Ising model on the sodalite net, with J₁, J₂, J₃, W₁, W₂ and h

The infinite sodalite net has sites (2,1,0), (1,2,0), (2,0,1), (0,2,1), (1,0,2), (0,1,2), repeated with periods (2,2,2), (2,−2,2) and (−2,2,2), with metric R² = x² + y² + z². Each site has a spin σ = ±1, and H = Σ J σᵢσⱼ + Σ W σᵢσⱼσₖ − Σ h σᵢ, counting each pair once, with couplings labelled by symmetry class. W₁ acts on every image of the right triangle (2,−1,0), (2,1,0), (2,0,1) (2 per site). W₂ acts on every image of the triangle (2,1,0), (1,2,0), (2,0,1) (4 per site).

class | R² | example | pairs per site
1 | 2 | (2,1,0) to (1,2,0) | 2
2 | 4 | (2,−1,0) to (2,1,0) | 1
3 | 6 | (1,2,0) to (2,0,1) | 4

Bound the ground-state energy per site, E₀, for (J₁, J₂, J₃, W₁, W₂, h) = (5, −1, −3, 2, −1, 1), (20, 5, −1, 4, −1, 72) and (10, 4, 2, 1, −1, 45).

With spatial averages M = ⟨σ⟩, C = ⟨σᵢσⱼ⟩ and T = ⟨σᵢσⱼσₖ⟩, the energy per site is E = 2J₁C₁ + J₂C₂ + 4J₃C₃ + 2W₁T₁ + 4W₂T₂ − hM. An inequality that holds in every state of a small cluster can be averaged over all the cluster's symmetry images. That makes it a linear constraint on these moments in any configuration, periodic or not. Below, a, b, c, … are the values on a cluster's sites, in order, and brackets give the classes of their pairs. Each step adds a constraint that the last optimum violates, and minimizes E again. The steps were picked from a wider search, with the final certificate known.

For (5, −1, −3, 2, −1, 1), E = −M + 10C₁ − C₂ − 12C₃ + 4T₁ − 4T₂. Term by term, E ≥ −32 at the moments (M, C₁, C₂, C₃, T₁, T₂) = (1, −1, 1, 1, −1, 1).
On the pair a (2,1,0), b (1,2,0) [in class 1], L₁ = ⟨(1−a)(1−b)⟩ = 1 − 2M + C₁ ≥ 0. It was −2 at the last optimum; now linear programming gives E ≥ −31 at (0, −1, 1, 1, −1, 1).
On the triangle a (2,1,0), b (1,2,0), c (2,0,1) [bc in class 3; abc in T₂], ⟨(1+a)(1−b)(1+c) + (1+a)(1+b)(1−c)⟩ = 2 + 2M − 2C₃ − 2T₂, so L₂ = 1 + M − C₃ − T₂ ≥ 0. It was −1; now E ≥ −27 at (0, −1, 1, 1, −1, 0).
On (2,−1,0), (2,1,0), (2,0,1) [ab in class 2; abc in T₁], ⟨(1−a)(1+b)(1−c) + (1+a)(1−b)(1−c)⟩ = 2 − 2M − 2C₂ + 2T₁, so L₃ = 1 − M − C₂ + T₁ ≥ 0. It was −1; now E ≥ −26 at (0, −1, 0, 1, −1, 0).
On (2,−1,0), (2,1,0), (2,0,1) [ac, bc in class 1; ab in 2], ⟨(a+b+c)²⟩ = 3 + 4C₁ + 2C₂ ≥ 1, as the sum is odd, so L₄ = 1 + 2C₁ + C₂ ≥ 0. It was −1; now E ≥ −23 at (0, −1, 1, 1, 0, 0).
The certificate is E + 23 = (1/2)L₁ + 4L₂ + 4L₃ + 3L₄ + (7/2)(1 + C₁) + 8(1 − C₃), in which no term is negative. From above, a search of periodic cells suggests σ = −1 only at (1,2,0), (3,2,0), (2,0,1), (0,1,2), (0,3,2), (2,0,3), with periods (4,0,0), (0,4,0), (0,0,4) (12-site cell). Per cell 24 of 24, 0 of 12 and 0 of 48 pairs are antiparallel, which matches the optimum, so E₀ = −23.
Relative to the ordering energy (a uniformly random configuration’s energy minus this one’s), 23, the gap went 39%, 35%, 17%, 13%, 0, and dropping one constraint reopens it to 4.3% (L₁), 30% (L₂), 17% (L₃) or 13% (L₄). For general couplings the multipliers are (h − 2W₁ − 4W₂)/2 on L₁, −4W₂ on L₂, 2W₁ on L₃, J₂ + 2W₁ on L₄, (4J₁ − 4J₂ − 6W₁ + 4W₂ − h)/2 on (1 + C₁) and 4W₂ − 4J₃ on (1 − C₃). Varying h alone, the proof holds for 0 ≤ h ≤ 8.

For (20, 5, −1, 4, −1, 72), E = −72M + 40C₁ + 5C₂ − 4C₃ + 8T₁ − 4T₂. With L₁ to L₄, E ≥ −55 at (1/2, 0, −1, 1, −1, 1/2).
On (2,−1,0), (2,1,0), (1,0,2) [ab in 2; ac, bc in 3], (a+b−c)² ≥ 1 gives L₅ = 1 + C₂ − 2C₃ ≥ 0. It was −2; now E ≥ −53 at (1/2, 0, −1, 0, −1, 1).
On (2,−1,0), (2,1,0) [in class 2], L₆ = ⟨(1−a)(1−b)⟩ = 1 − 2M + C₂ ≥ 0. It was −1; now E ≥ −157/3 at (1/3, −1/3, −1/3, 1/3, −1, 1).
On (2,1,0), (1,2,0), (2,0,1) [ab, ac in 1; bc in 3; abc in T₂], L₇ = ⟨(1−a)(1−b)(1−c)⟩ = 1 − 3M + 2C₁ + C₃ − T₂ ≥ 0. It was −4/3; now E ≥ −47 at (1/3, −1/3, −1/3, 1/3, −1, −1/3).
On the square a (2,0,−1), b (2,−1,0), c (2,1,0), d (2,0,1) [ab, ac, bd, cd in 1; ad, bc in 2], ⟨(a+b+c+d−1)²⟩ = 5 − 8M + 8C₁ + 4C₂ ≥ 1, so L₈ = 1 − 2M + 2C₁ + C₂ ≥ 0. It was −2/3; now E ≥ −42 at (1/2, 0, 0, 1/2, −1/2, 0).
The certificate is E + 42 = 17L₁ + 8L₃ + 4L₅ + (3/2)L₆ + 4L₇ + (15/2)L₈. Take σ = −1 only at (2,1,0), (0,2,1), (3,0,2), with periods (4,0,0), (0,4,0), (0,0,4) (12-site cell). Per cell 12 of 24, 6 of 12 and 12 of 48 pairs are antiparallel, which matches the optimum, so E₀ = −42.
Relative to the ordering energy, 42, the gap went 31%, 26%, 25%, 12%, 0, and dropping one constraint reopens it to 40% (L₁), 12% (L₃), 9.5% (L₅), 7.1% (L₆), 9.5% (L₇) or 12% (L₈). The simpler choice of σ = −1 only at (0,2,1), with periods (2,2,2), (2,−2,2), (−2,2,2) (6-site cell) has moments (2/3, 1/3, 1/3, 1/3, 0, 0), so the certificate's nonzero terms are L₅ = 2/3 and L₈ = 2/3, and it lies 4·(2/3) + (15/2)·(2/3) = 23/3 above the lower bound.

For (10, 4, 2, 1, −1, 45), E = −45M + 20C₁ + 4C₂ + 8C₃ + 2T₁ − 4T₂. With L₁ to L₈, E ≥ −47/2 at (1/2, 0, 0, −1/2, −1/2, −1).
On (1,2,0), (2,0,1), (0,1,2) [all pairs in class 3], (a+b+c)² ≥ 1 gives L₉ = 1 + 3C₃ ≥ 0. It was −1/2; now E ≥ −137/6 at (1/2, 0, 0, −1/3, −1/2, −5/6).
On the sites of L₇, L₁₀ = ⟨(1+a)(1−b)(1−c)⟩ = 1 − M − 2C₁ + C₃ + T₂ ≥ 0. It was −2/3; now E ≥ −43/2 at (1/2, 0, 0, 0, −1/2, −1/2).
On a (2,0,−1), b (2,1,0), c (1,2,0), d (3,2,0), e (2,0,1) [ab, bc, bd, be in 1; ae, cd in 2; ac, ad, ce, de in 3], ⟨(a+b+c+d+e−2)²⟩ = 9 − 20M + 8C₁ + 4C₂ + 8C₃ ≥ 1, so L₁₁ = 2 − 5M + 2C₁ + C₂ + 2C₃ ≥ 0. It was −1/2; now E ≥ −41/2 at (1/2, 0, 0, 1/4, −1/2, −1/4).
The certificate is E + 41/2 = (13/2)L₁ + 2L₃ + (13/4)L₆ + 4L₇ + (3/4)L₈ + 2L₁₁. Take σ = −1 only at (1,0,−2), (0,2,−1), (1,−2,0), (−2,−1,0), (2,1,0), (3,0,2), (0,1,2), (2,0,5), (0,2,5), with periods (4,0,−4), (0,4,−4), (4,4,4) (36-site cell). Per cell 36 of 72, 18 of 36 and 54 of 144 pairs are antiparallel, which matches the optimum, so E₀ = −41/2.
Relative to the ordering energy, 41/2, the gap went 15%, 11%, 4.9%, 0, and dropping one constraint reopens it to 32% (L₁), 6.3% (L₃), 8.0% (L₆), 24% (L₇), 2.4% (L₈) or 4.9% (L₁₁). As T₂ = −1/4 + (3/4)L₁ − (5/8)L₆ − L₇ + (1/8)L₈ + (1/2)L₁₁, any configuration within ε of E₀ has −1/4 − (1/4)ε ≤ T₂ ≤ −1/4 + (1/4)ε.

The searches whose results were kept took 0.8 s.